Anticommuting sets for the transverse-field Ising model on a graph of six sites and ten bonds

Each site has a spin ½ with Pauli matrices X, Y, Z, and a string is a product of these. Enclose the lowest eigenvalue E₀ of
  (a) H = −Z₁Z₂ − 3Z₁Z₃ − 3Z₂Z₃ + Z₂Z₄ + Z₂Z₅ − 3Z₃Z₄ − 3Z₃Z₅ + Z₃Z₆ + Z₄Z₆ + Z₅Z₆ − X₁ − X₂ − 2X₃ − X₄ − X₅ − X₆
  (b) H = 4Z₁Z₂ + 4Z₁Z₃ + 2Z₂Z₃ + Z₂Z₄ + Z₂Z₅ + 2Z₃Z₄ + 2Z₃Z₅ + Z₃Z₆ + Z₄Z₆ + Z₅Z₆ − 5X₁ − X₂ − 5X₃ − 5X₄ − 5X₅ − X₆

Bounds are rounded outwards (lower ones down, upper ones up). Percentages come from the rounded numbers as printed.

(a) Giving each term its own lowest eigenvalue, E₀ ≥ −25. These terms anticommute:
  Z₁Z₂ with X₁, X₂
  Z₁Z₃ with X₁, X₃
  Z₂Z₃ with X₂, X₃
  Z₂Z₄ with X₂, X₄
  Z₂Z₅ with X₂, X₅
  Z₃Z₄ with X₃, X₄
  Z₃Z₅ with X₃, X₅
  Z₃Z₆ with X₃, X₆
  Z₄Z₆ with X₄, X₆
  Z₅Z₆ with X₅, X₆
A sum Σ aP of mutually anticommuting strings squares to Σ a², so it is at least −√(Σ a²). Splitting the terms into such groups,
  −X₁ − Z₁Z₂ ≥ −√(1 + 1) = −√2
  −X₂ − 3Z₂Z₃ ≥ −√(1 + 9) = −√10
  −2X₃ − 3Z₁Z₃ ≥ −√(4 + 9) = −√13
  −X₄ − 3Z₃Z₄ ≥ −√(1 + 9) = −√10
  −X₅ − 3Z₃Z₅ ≥ −√(1 + 9) = −√10
  −X₆ + Z₃Z₆ ≥ −√(1 + 1) = −√2
  Z₂Z₄ + Z₂Z₅ + Z₄Z₆ + Z₅Z₆ ≥ −4 (term by term)
and E₀ ≥ −4 − 2√2 − 3√10 − √13 ≥ −19.9209.

Putting a = ⟨P⟩ gives Σ⟨P⟩² ≤ 1 on any such set. These inequalities can be added with weights, even where the sets overlap. The weighted sets
  2 × {Z₁Z₂, X₁}
  3 × {Z₁Z₃, X₁}
  3 × {Z₁Z₃, X₃}
  5 × {Z₂Z₃, X₂}
  1 × {Z₂Z₃, X₃}
  2 × {Z₂Z₄, X₄}
  3 × {Z₃Z₄, X₃}
  3 × {Z₃Z₄, X₄}
  2 × {Z₂Z₅, X₅}
  4 × {Z₃Z₅, X₃}
  2 × {Z₃Z₅, X₅}
  2 × {Z₃Z₆, X₆}
  2 × {Z₄Z₆, X₆}
  1 × {Z₅Z₆, X₅}
  1 × {Z₅Z₆, X₆}
add up to 2⟨Z₁Z₂⟩² + 6⟨Z₁Z₃⟩² + 6⟨Z₂Z₃⟩² + 2⟨Z₂Z₄⟩² + 2⟨Z₂Z₅⟩² + 6⟨Z₃Z₄⟩² + 6⟨Z₃Z₅⟩² + 2⟨Z₃Z₆⟩² + 2⟨Z₄Z₆⟩² + 2⟨Z₅Z₆⟩² + 5⟨X₁⟩² + 5⟨X₂⟩² + 11⟨X₃⟩² + 5⟨X₄⟩² + 5⟨X₅⟩² + 5⟨X₆⟩² ≤ 36. By Cauchy–Schwarz, with each squared coupling divided by its coefficient in that sum,
  ⟨H⟩² ≤ 36·(1/2 + 9/6 + 9/6 + 1/2 + 1/2 + 9/6 + 9/6 + 1/2 + 1/2 + 1/2 + 1/5 + 1/5 + 4/11 + 1/5 + 1/5 + 1/5) = 4104/11,
so E₀ ≥ −19.3156.

For an upper bound, take these blocks side by side (unnormalized, with Z = 1 on ↑):
  7|↑↑⟩ + 2|↑↓⟩ + |↓↑⟩ on sites 1 and 2, with ⟨X₁⟩ = 7/27, ⟨Z₁⟩ = 26/27, ⟨X₂⟩ = 14/27, ⟨Z₂⟩ = 23/27, ⟨Z₁Z₂⟩ = 22/27
  7|↑↑⟩ + |↑↓⟩ + |↓↑⟩ on sites 3 and 5, with ⟨X₃⟩ = ⟨X₅⟩ = 14/51, ⟨Z₃⟩ = ⟨Z₅⟩ = 49/51, ⟨Z₃Z₅⟩ = 47/51
  |↑↑⟩ + 6|↑↓⟩ + |↓↓⟩ on sites 4 and 6, with ⟨X₄⟩ = ⟨X₆⟩ = 6/19, ⟨Z₄⟩ = 18/19, ⟨Z₆⟩ = −18/19, ⟨Z₄Z₆⟩ = −17/19
A term's mean is the product of its parts' means in the blocks. This gives ⟨H⟩ = −22/27 − 3·(26/27)·(49/51) − 3·(23/27)·(49/51) + (23/27)·(18/19) + (23/27)·(49/51) − 3·(49/51)·(18/19) − 3·(47/51) + (49/51)·(−18/19) − 17/19 + (49/51)·(−18/19) − 7/27 − 14/27 − 2·(14/51) − 6/19 − 14/51 − 6/19 ≤ −14.8637.

Hence −19.3156 ≤ E₀ ≤ −14.8637, a gap of 30% of the trial energy's depth below the spectrum's mean (at 0). Numerically (uncertified) E₀ ≈ −15.0301, so the lower bound has 96% of the slack. In the numerical ground state the sets have Σ⟨P⟩² ≈ 0.81, 0.97, 0.93, 0.98, 0.80, 0.80, 0.89, 0.97, 0.80, 0.89, 0.97, 0.97, 0.91, 0.90, 0.91. Equality in the bound would need, among other things, ⟨Z₂Z₄⟩ ≈ −0.93, ⟨Z₂Z₅⟩ ≈ −0.93 and ⟨X₃⟩ ≈ 0.34, where that state has 0.83, 0.83 and 0.17.

(b) Term by term, E₀ ≥ −41. Grouping the terms,
  −5X₁ + 4Z₁Z₂ ≥ −√(25 + 16) = −√41
  −X₂ + 2Z₂Z₃ ≥ −√(1 + 4) = −√5
  −5X₃ + 4Z₁Z₃ ≥ −√(25 + 16) = −√41
  −5X₄ + 2Z₃Z₄ ≥ −√(25 + 4) = −√29
  −5X₅ + 2Z₃Z₅ ≥ −√(25 + 4) = −√29
  −X₆ + Z₃Z₆ ≥ −√(1 + 1) = −√2
  Z₂Z₄ + Z₂Z₅ + Z₄Z₆ + Z₅Z₆ ≥ −4 (term by term)
and E₀ ≥ −4 − √2 − √5 − 2√29 − 2√41 ≥ −31.2269.

The weighted sets
  4 × {Z₁Z₂, X₁}
  1 × {Z₁Z₃, X₁}
  3 × {Z₁Z₃, X₃}
  1 × {Z₂Z₃, X₂}
  1 × {Z₂Z₃, X₃}
  1 × {Z₂Z₄, X₄}
  2 × {Z₃Z₄, X₄}
  1 × {Z₂Z₅, X₅}
  2 × {Z₃Z₅, X₅}
  1 × {Z₃Z₆, X₆}
  1 × {Z₄Z₆, X₄}
  1 × {Z₅Z₆, X₅}
add up to 4⟨Z₁Z₂⟩² + 4⟨Z₁Z₃⟩² + 2⟨Z₂Z₃⟩² + ⟨Z₂Z₄⟩² + ⟨Z₂Z₅⟩² + 2⟨Z₃Z₄⟩² + 2⟨Z₃Z₅⟩² + ⟨Z₃Z₆⟩² + ⟨Z₄Z₆⟩² + ⟨Z₅Z₆⟩² + 5⟨X₁⟩² + ⟨X₂⟩² + 4⟨X₃⟩² + 4⟨X₄⟩² + 4⟨X₅⟩² + ⟨X₆⟩² ≤ 19. By Cauchy–Schwarz,
  ⟨H⟩² ≤ 19·(16/4 + 16/4 + 4/2 + 1 + 1 + 4/2 + 4/2 + 1 + 1 + 1 + 25/5 + 1 + 25/4 + 25/4 + 25/4 + 1) = 3401/4,
so E₀ ≥ −√3401/2 ≥ −29.1591.

For an upper bound, take these blocks side by side:
  2|↑↑↑⟩ + 3|↑↑↓⟩ + 4|↑↓↑⟩ + 5|↑↓↓⟩ + 5|↓↑↑⟩ + 4|↓↑↓⟩ + 3|↓↓↑⟩ + 2|↓↓↓⟩ on sites 1, 2 and 3, with ⟨X₁⟩ = 22/27, ⟨X₂⟩ = 23/27, ⟨Z₂⟩ = ⟨Z₃⟩ = 0, ⟨X₃⟩ = 26/27, ⟨Z₁Z₂⟩ = −14/27, ⟨Z₁Z₃⟩ = −7/27, ⟨Z₂Z₃⟩ = 2/27
  4|↑↑↑⟩ + 6|↑↑↓⟩ + 5|↑↓↑⟩ + 5|↑↓↓⟩ + 5|↓↑↑⟩ + 5|↓↑↓⟩ + 6|↓↓↑⟩ + 4|↓↓↓⟩ on sites 4, 5 and 6, with ⟨X₄⟩ = ⟨X₅⟩ = 50/51, ⟨Z₄⟩ = ⟨Z₅⟩ = ⟨Z₆⟩ = 0, ⟨X₆⟩ = 49/51, ⟨Z₄Z₆⟩ = ⟨Z₅Z₆⟩ = −10/51
This gives ⟨H⟩ = 4·(−14/27) + 4·(−7/27) + 2·(2/27) − 10/51 − 10/51 − 5·(22/27) − 23/27 − 5·(26/27) − 5·(50/51) − 5·(50/51) − 49/51 ≤ −23.8605.

Hence −29.1591 ≤ E₀ ≤ −23.8605, a gap of 22% of the trial energy's depth below the spectrum's mean (at 0). Numerically E₀ ≈ −24.5425, so the lower bound has 87% of the slack. In the ground state the sets have Σ⟨P⟩² ≈ 0.91, 0.75, 0.94, 0.69, 0.85, 0.94, 0.94, 0.94, 0.94, 0.93, 0.92, 0.92. Equality in the bound would need, among other things, ⟨Z₂Z₃⟩ ≈ −0.65, ⟨Z₁Z₃⟩ ≈ −0.65 and ⟨Z₃Z₄⟩ ≈ −0.65, where that state has 0.16, −0.34 and −0.22.